A wire with seven sharp bends

A hard-walled strip of width 1 has mitred corners. Its centre line comes from infinity, turns 90° left at A, runs 3.5, turns 75° right at B, runs 3, turns 60° left at C, runs 3, turns 60° left at D, runs 3, turns 30° left at E, runs 0.5, turns 30° right at F, runs 1, turns 60° right at G, and goes on for ever. Bound the eigenvalues λₙ of −∇² below the continuum's edge π².

Bounds are rounded outwards (lower ones down, upper ones up). Gaps and binding energies come from the printed numbers.

Let the two leads start 1/4 beyond the first and last inner corners. Cut each lead off. A hard wall at the cut raises the levels. A Robin wall with the coefficient κ = √(t − ε), where t is that lead's threshold, can only lower any level that lies below the energy ε. With ε at the edge, finite elements (Lehmann–Goerisch from below, Ritz from above) bracket the count:

lead kept, in widths | Robin levels ≥ | hard levels ≤ | count | time
0 | 8.726, 9.415, 9.506, 9.737, 10.09 | 9.471, 9.687, 9.975 | 2 to 4 | 0.8 s
1/2 | 8.978, 9.497, 9.524, 9.741, 10.09 | 9.386, 9.592, 9.719, 9.954 | 3 to 4 | 0.7 s
3/2 | 9.119, 9.510, 9.586, 9.749, 10.08 | 9.198, 9.524, 9.662, 9.821, 10.13 | 4 | 0.6 s

Putting ε at each level gives the lower bounds below, and trial tails that decay at the rate κ give the upper ones. Binding is the edge minus the upper bound.

n | κ | lower | upper | binding/edge | gap/binding
1 | 0.8442 | 9.15559 | 9.15644 | 7.23% | 0.12%
2 | 0.5946 | 9.51571 | 9.51588 | 3.58% | 0.048%
3 | 0.4964 | 9.62293 | 9.62309 | 2.50% | 0.065%
4 | 0.3227 | 9.76536 | 9.76541 | 1.06% | 0.048%

So exactly four levels lie below the edge. By the same method, a lone bend has its lowest level in [9.8597, 9.8599] at 30°, [9.7195, 9.7199] at 60°, [9.5159, 9.5166] at 75° and [9.1690, 9.1702] at 90°. So by the upper bounds λ₁ binds 1.02 times as strongly as the sharpest bend alone. The table gives the trial probabilities (uncertified).

n | AB | BC | CD | DE | EF | FG | both ends
1 | 51.3% | 2.3% | <0.1% | <0.1% | <0.1% | <0.1% | 46.4%
2 | 25.5% | 48.7% | 16.0% | 3.9% | 0.2% | 0.5% | 5.2%
3 | 4.8% | 4.7% | 7.7% | 26.2% | 8.2% | 20.6% | 27.8%
4 | 9.1% | 9.4% | 35.7% | 14.6% | 1.6% | 8.0% | 21.6%